A Delsarte–Yudin test of the 2-element subsets of 11 objects with all antipodes as a ground state of 1/r⁴ on S⁹

N = 110 classical particles lie on the unit sphere in ℝ¹⁰, and r is the chord between two. The energy E sums 1/r⁴ over all 5995 pairs, and E₀ is its minimum. The candidate is the vectors in ℝ¹¹ with 2 entries 9 and 9 entries −2, normalized, in the hyperplane of zero sum, together with their negatives.

Bounds are rounded outwards (lower ones down, upper ones up). Unlike other decimals, differences from a bound (also as percentages) use its printed value.

Each has squared length 198. Moving j of the positive entries, in C(2, j) C(9, j) ways, lowers the dot product by 121j, so the inner product of the unit vectors is 1 − (11/18)j. The negatives repeat each count with the opposite sign.

With t = x·y = 1 − r²/2, a pair has f(t) = 1/(2 − 2t)². The zonal polynomials of S⁹ are P₁ = t, P₂ = (10t² − 1)/9, P₃ = (4t³ − t)/3, P₄ = (56t⁴ − 24t² + 1)/33, P₅ = (224t⁵ − 140t³ + 15t)/99, … Decimals are calculated from unrounded values, and then rounded.
t | partners n | f | P₂ | P₃ | P₄ | P₅
−1 | 1 | 1/16 | 1 | −1 | 1 | −1
−7/18 | 18 | 81/625 | 83/1458 | 112/2187 | −1609/39366 | 2191/531441
−2/9 | 36 | 81/484 | −41/729 | 130/2187 | −29/19683 | −10298/531441
2/9 | 36 | 81/196 | −41/729 | −130/2187 | −29/19683 | 10298/531441
7/18 | 18 | 81/121 | 83/1458 | −112/2187 | −1609/39366 | −2191/531441
So E/N = ½ Σ n f = 17.6736. The candidate's structure factors S_k = 1 + Σ n P_k are S₁ = 0, S₂ = 0, S₃ = 0, S₄ = 308/729, S₅ = 0, so it's a 3-design. Any configuration's S_k are sums of squares, and for h = Σ c_k P_k,
2E/N = 110c₀ − h(1) + Σ n (f − h) + Σ_(k≥1) c_k S_k.
A bound needs h ≤ f and c₁, c₂, … ≥ 0.

In an ideal 4-design, the 109 partners would have Σt = −1, Σt² = 10, Σt³ = −1, Σt⁴ = 7/4. Radau quadrature puts them at −1 and the roots of 12t² − 1, that is at −1, −0.2887, 0.2887, with weights 1, 54, 54. Let h touch f nearby. The divided differences of f at −1, −2/7, −2/7, 2/7, 2/7 are
order 0: 1/16, 49/324, 49/324, 49/100, 49/100
order 1: 161/1296, 343/1458, 2401/4050, 343/250
order 2: 1813/11664, 45619/72900, 55223/40500
order 3: 106673/291600, 117649/91125
order 4: 0.719641
Newton's products expand as
t + 1 = 1 + P₁
(t + 1)(t + 2/7) = 27/70 + (9/7) P₁ + (9/10) P₂
(t + 1)(t + 2/7)² = 117/490 + (177/196) P₁ + (99/70) P₂ + (3/4) P₃
(t + 1)(t + 2/7)²(t − 2/7) = 303/13720 + (297/1372) P₁ + (279/490) P₂ + (27/28) P₃ + (33/56) P₄
So h = 0.349924 + (98441/121500) P₁ + (576191/540000) P₂ + (117649/121500) P₃ + 0.424074 P₄. The slack f − h = (2401/1458000)(t + 1)(t + 2/7)²(t − 2/7)²(527 − 437t)/(1 − t)² is nonnegative on [−1, 1). Hence E₀/N ≥ (110c₀ − h(1))/2 ≈ (110 × 0.349924 − 39091/10800)/2, and
17.436 ≤ E₀/N ≤ 17.674.

These bounds differ by 0.238, which is 5.8% of the 4.13 saved over random positions. Of the slack, 6.7% comes from t = −7/18, 4.2% from t = −2/9, 11.3% from t = 2/9, 40.1% from t = 7/18 and 37.7% from S₄. The candidate is not a ground state: numerical descent reaches a verified E/N ≤ 17.535, which is below the candidate's E/N by 0.139, or 58% of the gap. So 17.436 ≤ E₀/N ≤ 17.535.

Lower degrees give 13.3 (degree 1, contacts at −0.009), 15.1 (degree 2, contacts at −1, 0.083) and 17.19 (degree 3, contacts at −0.35, 0.259).